Two bosons in a one-dimensional trap with a point barrier

Two identical bosons A of mass 1 move on a continuous line, each in a harmonic trap with ħ = ω = 1, at whose centre sits a fixed point barrier B. Pairs repel by gδ(x − x′), with g(AA) = 1 and g(AB) = 10. E is the lowest level of even parity.

Bounds are rounded outwards (lower ones down, upper ones up). Gaps come from the printed numbers.

In mass-scaled coordinates this is a plane oscillator, where a pair of reduced mass μ makes a δ line of strength γ = g√μ: 1√(1/2) = 0.70711 for AA and 10√1 = 10.000 for AB. Each ordering fills a wedge of angle φ, with cos²φ = (1/2) × 1/1² = 1/2 (45.00°) for AAB and φ = 90° for ABA. Free levels are 1, 3, 3, 5, 5, 5, 7, 7, …, and hard cores on all three pairs give 1 + 180°/90.00° in ABA, so 1 ≤ E ≤ 3.

In the free state with (0, 0) quanta along and across AA, √π V = 0.70711 + 2 × 10.000 ≈ 20.707, so first order estimates 1 + 20.707/√π = 12.683, beyond even the hard-core value.

Weinstein weakens each line by letting it act on only n Hermite modes. With G their free resolvent, each negative eigenvalue of 1/γ + G(ε) is a level lifted above ε. Take ε = 2.37 and the mode exp(−x²/2), which leaves 1.87 for the motion across. On one line G = Γ(−0.685)/2Γ(−0.185) = 0.3344. Between lines √π G = Σⱼ C(2j, j) 4⁻ʲ cos²ʲφ/(2j + 1 − ε):
AA and AB: −1/1.37 + (1/4)/0.63 + (3/32)/2.63 + (5/128)/4.63 + (35/2048)/6.63 + …, so the whole series gives G = −0.1608
AB and the other AB: −1/1.37, so G = −0.4118.
On AA and the normalized sum of the AB modes (whose coupling to AA gains √2), 1/γ + G = [[1.4142 + 0.3344, −0.2274], [−0.2274, 0.1000 + 0.3344 − 0.4118]], with eigenvalues −0.0069 and 1.78. Of one free level under 2.37, none can stay, so E ≥ 2.37. At 2.42, [[1.804, −0.179], [−0.179, 0.093]] lifts zero of one, too few.

Rayleigh–Ritz with polynomials in each wedge's polar coordinates gives upper bounds. Gaps are relative to the shift from 1, about 1.87.
n | trial functions | lower | upper | gap | time
1 | hard cores | 2.37 | 3.00 | 34% | 40 ms
2 | 15 | 2.834 | 2.871 | 2.0% | 50 ms
4 | 45 | 2.8649 | 2.8699 | 0.27% | 50 ms
8 | 91 | 2.8687 | 2.8699 | 0.064% | 80 ms
16 | 191 | 2.86953 | 2.86981 | 0.015% | 0.18 s
32 | 305 | 2.869729 | 2.869804 | 0.0040% | 0.41 s
So 2.869729 ≤ E ≤ 2.869804. Eight modes give 2.782 without AA (whose trial ⟨V⟩ is 0.018) and 1.306 without AB (whose trial ⟨V⟩ is 0.143).

The same methods enclose the other low levels of this symmetry.
level | free | bounds (lower at n = 8) | all cores hard
second | 3 | [3.40304, 3.40331] | 1 + 180°/45.00° ≈ 5.000 in AAB
third | 3 | [4.8259, 4.8299] | 3 + 180°/90.00° ≈ 5.000 in ABA
fourth | 5 | [5.34894, 5.34971] | 3 + 180°/45.00° ≈ 7.000 in AAB
fifth | 5 | [6.77753, 6.77799] | 5 + 180°/90.00° ≈ 7.000 in ABA
sixth | 5 | [6.7850, 6.7941] | 1 + 540°/90.00° ≈ 7.000 in ABA

Scaling all couplings:
g(AA), g(AB) | lower at n = 16 | upper
0.1, 1 | 1.81594 | 1.81610
0.5, 5 | 2.68594 | 2.68635
2, 20 | 2.94118 | 2.94137
10, 100 | 2.98858 | 2.98873